Density-matrix bounds for H₂CSiH⁻ as the Si–C bond stretches, (6e, 6o)

The model geometry is planar Cs, with these bond lengths in Å: Si–C 1.77; C–H1 1.10; C–H2 1.10; Si–H3 1.57. Angles: H1–C–Si 127°, H2–C–Si 121°, H3–Si–C 98°. Dihedral: H1–C–Si–H3 0°. From there Si–C is set to r = 1.5, 1.77, 2.1, 2.6, 3, 3.5 and 4.4 Å, the pieces moving rigidly. At each point H is the Coulomb Hamiltonian of 6 electrons in the 6 natural orbitals of a ¹A′ CASSCF/cc-pVDZ solution, with 9 inner orbitals (8 a′, 1 a″) kept full. This finite model is defined by its integrals in double precision, and its lower bounds say nothing about the continuum.

Orbitals at 1.77 Å (Cs labels; main atomic weights):
1 (a′): σ(C–H1); H1 1s 38%, C 2s 28%, C 2p 26%
2 (a′): σ(Si–C); C 2p 51%, Si 3p 30%
3 (a″): π(Si–C); C 2p 60%, Si 3p 38%
4 (a″): π*(Si–C); Si 3p 55%, C 2p 40%
5 (a′): σ*(Si–C); Si 3p 40%, C 2s 25%, Si 3s 13%
6 (a′): σ*(C–H1); H1 1s 45%, C 2p 36%

E(r) is H's lowest singlet eigenvalue, in millihartree (mEh) from −328.463 hartree. The correlation energy will mean its depth below the restricted Hartree–Fock solution of H that is reached from Φ, the closed-shell determinant of these orbitals with most weight in that state. How do the lower bounds hold up along this path, and do MP2 or coupled cluster fall below them?

Energy bounds are rounded outwards (lower ones down, upper ones up), and MP2, CCSD and CCSD(T) energies towards E. The bounds' gaps, and the percentages that follow, come from the printed numbers.

⟨H⟩ is linear in the one- and two-electron density matrices (the moments), so its minimum under conditions that every state obeys is a lower bound, here certified in interval arithmetic. The minimizing moments are called the optimum. With annihilators a, occupations n = a†a and their total N, ⟨B†B⟩ ≥ 0 for any linear combination B of monomials aa (D), a†a† (Q) or a†a (G). For aaa (T1) or a†aa (T2), the three-electron terms cancel in ⟨B†B + BB†⟩ ≥ 0. The moments are spin-invariant, and obey the sum rules ⟨X(N − 6)⟩ = ⟨XS_z⟩ = 0 for X = 1 or a†a.

Full CI gives the trial state Ψ (¹A′), which is numerically exact, so the gaps below are the lower bounds' own slack.
r | natural occupations | weight of Φ | correlation energy | E ≤
1.5 Å | 1.98 1.98 1.96 0.04 0.02 0.02 | 0.96 | 60.9 | −3.438
1.77 Å | 1.98 1.97 1.93 0.07 0.02 0.02 | 0.94 | 71.8 | −71.758
2.1 Å | 1.98 1.96 1.84 0.16 0.04 0.02 | 0.89 | 92.2 | −49.496
2.6 Å | 1.98 1.91 1.58 0.42 0.09 0.02 | 0.75 | 132 | 12.041
3 Å | 1.98 1.84 1.37 0.63 0.16 0.02 | 0.62 | 152 | 46.509
3.5 Å | 1.98 1.68 1.18 0.82 0.32 0.02 | 0.48 | 147 | 72.201
4.4 Å | 1.98 1.29 1.04 0.96 0.71 0.02 | 0.28 | 132 | 88.56

Lower bounds, with each gap as a share of the correlation energy:
r | DQ | DQG | DQG+T1 | DQG+T1+T2
1.5 Å | −235 (380%) | −7.16 (6.1%) | −4.344 (1.5%) | −3.593 (0.25%)
1.77 Å | −325 (353%) | −76.54 (6.7%) | −72.959 (1.7%) | −71.987 (0.32%)
2.1 Å | −342 (317%) | −56.17 (7.2%) | −51.283 (1.9%) | −49.904 (0.44%)
2.6 Å | −362 (283%) | 2.86 (7.0%) | 9.50 (1.9%) | 11.321 (0.55%)
3 Å | −400 (294%) | 36.65 (6.5%) | 43.76 (1.8%) | 45.675 (0.55%)
3.5 Å | −458 (361%) | 61.09 (7.6%) | 69.18 (2.1%) | 71.287 (0.62%)
4.4 Å | −539 (475%) | 79.49 (6.9%) | 85.18 (2.6%) | 86.33 (1.7%)
mean seconds | 0.08 | 0.2 | 0.3 | 1.1

Next is the DQG optimum, uncertified. An eigenvalue is the least value of a condition's mean square over B with coefficients of norm 1 (– if above −10⁻⁵).
r | DQG gap | largest difference from Ψ's occupations | T1 eigenvalue | T2 eigenvalue | gap closed by T1
1.5 Å | 3.722 | 0.0032 | −0.0042 | −0.0065 | 76%
1.77 Å | 4.782 | 0.0077 | −0.0055 | −0.0087 | 75%
2.1 Å | 6.674 | 0.014 | −0.0070 | −0.012 | 73%
2.6 Å | 9.181 | 0.019 | −0.014 | −0.023 | 72%
3 Å | 9.859 | 0.028 | −0.020 | −0.031 | 72%
3.5 Å | 11.111 | 0.031 | −0.038 | −0.052 | 73%
4.4 Å | 9.07 | 0.083 | −0.055 | −0.087 | 63%

At 1.77 Å, Ψ has the leading weights |222000⟩ 0.942, |220200⟩ 0.027, |211110⟩ 0.0081 (digits are occupations of that point's natural orbitals, in order). The DQG optimum violates T2, for example on orbitals 1 [σ(C–H1)], 2 [σ(Si–C)], 4 [π*(Si–C)], 5 [σ*(Si–C)] and 6 [σ*(C–H1)]. Take B₁ = a†₄↓a₆↑a₁↑ and B₂ = a†₄↓a₅↑a₂↑ (braces are anticommutators).
rounded mean of | Ψ | DQG
{B₁†, B₁} = n₁↑(1−n₄↓)n₆↑ + (1−n₁↑)n₄↓(1−n₆↑) = n₄↓ − n₁↑n₄↓ + n₁↑n₆↑ − n₄↓n₆↑ | 0.0047 | 0.0063
{B₂†, B₂} = n₂↑(1−n₄↓)n₅↑ + (1−n₂↑)n₄↓(1−n₅↑) | 0.0038 | −0.0003
{B₁†, B₂} = [(1−n₄↓) + n₄↓]a†₁↑a†₆↑a₅↑a₂↑ = a†₁↑a†₆↑a₅↑a₂↑ | −0.0036 | −0.0035
The last column's −0.0003 for B₂ is already impossible, and the cross term makes it worse. For B = B₁ + 2B₂, ⟨B†B + BB†⟩ = 0.0063 − 4×0.0003 − 4×0.0035 = −0.0089, against 0.0055 in Ψ. Alone, this 2×2 block gives E ≥ −76.44, closing 2.1% of the gap.

That optimum also violates T1, for example on orbitals 1 [σ(C–H1)], 3 [π(Si–C)] and 4 [π*(Si–C)]. Take B₁ = a₃↑a₁↓a₁↑ and B₂ = a₄↓a₄↑a₃↑.
rounded mean of | Ψ | DQG
{B₁†, B₁} = n₁↑n₁↓n₃↑ + (1−n₁↑)(1−n₁↓)(1−n₃↑) = 1 − n₁↑ − n₁↓ − n₃↑ + n₁↑n₁↓ + n₁↑n₃↑ + n₁↓n₃↑ | 0.9523 | 0.9546
{B₂†, B₂} = n₃↑n₄↑n₄↓ + (1−n₃↑)(1−n₄↑)(1−n₄↓) | 0.0008 | −0.0003
{B₁†, B₂} = [n₃↑ + (1−n₃↑)]a†₁↑a†₁↓a₄↓a₄↑ = a†₁↑a†₁↓a₄↓a₄↑ | −0.0149 | −0.0415
The last column's −0.0003 for B₂ is already impossible, and the cross term makes it worse. For B = B₁ + 14B₂, ⟨B†B + BB†⟩ = 0.9546 − 196×0.0003 − 28×0.0415 = −0.2662, against 0.6919 in Ψ. Alone, this 2×2 block gives E ≥ −76.46, closing 1.7% of the gap.

At 3.5 Å, where the DQG gap is largest in mEh, Ψ has the leading weights |222000⟩ 0.476, |220200⟩ 0.305, |211110⟩ 0.102. The DQG optimum violates T1, for example on orbitals 3 [π(Si–C)], 4 [π*(Si–C)] and 5 [σ*(Si–C)]. Take B₁ = a₅↑a₄↓a₄↑, B₂ = a₅↑a₃↓a₃↑ and B₃ = a₅↑a₄↑a₃↓.
rounded mean of | Ψ | DQG
{B₁†, B₁} = n₄↑n₄↓n₅↑ + (1−n₄↑)(1−n₄↓)(1−n₅↑) = 1 − n₄↑ − n₄↓ − n₅↑ + n₄↑n₄↓ + n₄↑n₅↑ + n₄↓n₅↑ | 0.528 | 0.554
{B₂†, B₂} = n₃↑n₃↓n₅↑ + (1−n₃↑)(1−n₃↓)(1−n₅↑) | 0.365 | 0.382
{B₃†, B₃} = n₃↓n₄↑n₅↑ + (1−n₃↓)(1−n₄↑)(1−n₅↑) | 0.010 | 0.002
{B₁†, B₂} = [n₅↑ + (1−n₅↑)]a†₄↑a†₄↓a₃↓a₃↑ = a†₄↑a†₄↓a₃↓a₃↑ | −0.437 | −0.457
{B₁†, B₃} = −[n₄↑n₅↑ − (1−n₄↑)(1−n₅↑)]a†₄↓a₃↓ = (1 − n₄↑ − n₅↑)a†₄↓a₃↓ | 0.002 | −0.002
{B₂†, B₃} = −[n₃↓n₅↑ − (1−n₃↓)(1−n₅↑)]a†₃↑a₄↑ = (1 − n₃↓ − n₅↑)a†₃↑a₄↑ | −0.003 | −0.038
For B = B₁ + B₂ + B₃, the last column gives ⟨B†B + BB†⟩ = 0.554 + 0.382 + 0.002 − 2×0.457 − 2×0.002 − 2×0.038 = −0.056, against 0.027 in Ψ. Alone, this 3×3 block gives E ≥ 62.71, closing 15% of the gap.

That optimum also violates T2, for example on orbitals 2 [σ(Si–C)], 3 [π(Si–C)] and 4 [π*(Si–C)]. Take B₁ = a†₂↓a₄↓a₄↑, B₂ = a†₂↓a₃↓a₃↑ and B₃ = a†₂↓a₄↓a₃↑.
rounded mean of | Ψ | DQG
{B₁†, B₁} = (1−n₂↓)n₄↑n₄↓ + n₂↓(1−n₄↑)(1−n₄↓) = n₂↓ − n₂↓n₄↑ − n₂↓n₄↓ + n₄↑n₄↓ | 0.529 | 0.553
{B₂†, B₂} = (1−n₂↓)n₃↑n₃↓ + n₂↓(1−n₃↑)(1−n₃↓) | 0.366 | 0.384
{B₃†, B₃} = (1−n₂↓)n₃↑n₄↓ + n₂↓(1−n₃↑)(1−n₄↓) | 0.011 | 0.003
{B₁†, B₂} = [(1−n₂↓) + n₂↓]a†₄↑a†₄↓a₃↓a₃↑ = a†₄↑a†₄↓a₃↓a₃↑ | −0.437 | −0.457
{B₁†, B₃} = [(1−n₂↓)n₄↓ − n₂↓(1−n₄↓)]a†₄↑a₃↑ = −(n₂↓ − n₄↓)a†₄↑a₃↑ | −0.003 | 0.002
{B₂†, B₃} = [(1−n₂↓)n₃↑ − n₂↓(1−n₃↑)]a†₃↓a₄↓ = −(n₂↓ − n₃↑)a†₃↓a₄↓ | 0.003 | 0.038
For B = B₁ + B₂ − B₃, the last column gives ⟨B†B + BB†⟩ = 0.553 + 0.384 + 0.003 − 2×0.457 − 2×0.002 − 2×0.038 = −0.054, against 0.032 in Ψ. Alone, this 3×3 block gives E ≥ 62.56, closing 13% of the gap.

At 4.4 Å, Ψ has the leading weights |222000⟩ 0.280, |220200⟩ 0.249, |211110⟩ 0.216. The DQG optimum violates T1, for example on orbitals 2 [σ(Si–C)], 3 [π(Si–C)], 4 [π*(Si–C)] and 5 [σ*(Si–C)]. Take B₁ = a₄↓a₄↑a₂↑ and B₂ = a₅↓a₄↑a₃↑.
rounded mean of | Ψ | DQG
{B₁†, B₁} = n₂↑n₄↑n₄↓ + (1−n₂↑)(1−n₄↑)(1−n₄↓) = 1 − n₂↑ − n₄↑ − n₄↓ + n₂↑n₄↑ + n₂↑n₄↓ + n₄↑n₄↓ | 0.379 | 0.458
{B₂†, B₂} = n₃↑n₄↑n₅↓ + (1−n₃↑)(1−n₄↑)(1−n₅↓) | 0.146 | 0.037
{B₁†, B₂} = [n₄↑ + (1−n₄↑)]a†₂↑a†₄↓a₅↓a₃↑ = a†₂↑a†₄↓a₅↓a₃↑ | 0.232 | 0.172
In the last column the cross term's size exceeds the Cauchy–Schwarz limit √(0.458×0.037) = 0.130. For B = B₁ − 2B₂, ⟨B†B + BB†⟩ = 0.458 + 4×0.037 − 4×0.172 = −0.082, against 0.035 in Ψ. Alone, this 2×2 block gives E ≥ 79.65, closing 1.8% of the gap.

MP2, CCSD (iterated from the CISD amplitudes) and CCSD(T) are floating-point values for the same H, on the restricted Hartree–Fock solution that Φ relaxes to. A value below a lower bound is marked with the first rung that shows it. A – means that the method was not run, the reference being too poor, or did not converge. Unmarked values lie above E.
r | HOMO–LUMO gap (hartree) | MP2 | CCSD | CCSD(T)
1.5 Å | 0.70 | 7.1 | −3.15 | −3.243
1.77 Å | 0.53 | −58.2 | −71.31 | −71.42
2.1 Å | 0.37 | −31.2 | −48.50 | −48.66
2.6 Å | 0.25 | 40.1 | 14.2 | 13.06
3 Å | 0.21 | 128.1 | 53.4 | 17.7 < DQG
3.5 Å | 0.19 | 193.3 | 93.2 | −20.3 < DQG
4.4 Å | 0.17 | 204.4 | – | –
CCSD(T) is below this H's exact energy at 3 Å and 3.5 Å, at 3.5 Å by at least 71.287 − (−20.3) = 91.587 mEh (62% of the correlation energy).

One point's lower bound and another's upper bound enclose E(4.4 Å) − E(1.77 Å), which the trial energies put at 160.318.
conditions | at least | at most | width over that
DQG | 79.49 − (−71.758) = 151.248 | 88.56 − (−76.54) = 165.1 | 8.6%
DQG+T1 | 85.18 − (−71.758) = 156.938 | 88.56 − (−72.959) = 161.519 | 2.9%
DQG+T1+T2 | 86.33 − (−71.758) = 158.088 | 88.56 − (−71.987) = 160.547 | 1.5%
DQG proves that 1.77 Å is the lowest of these points in this orbital space, whereas DQ cannot rule out 1.5 Å, 2.1 Å, 2.6 Å, 3 Å, 3.5 Å or 4.4 Å.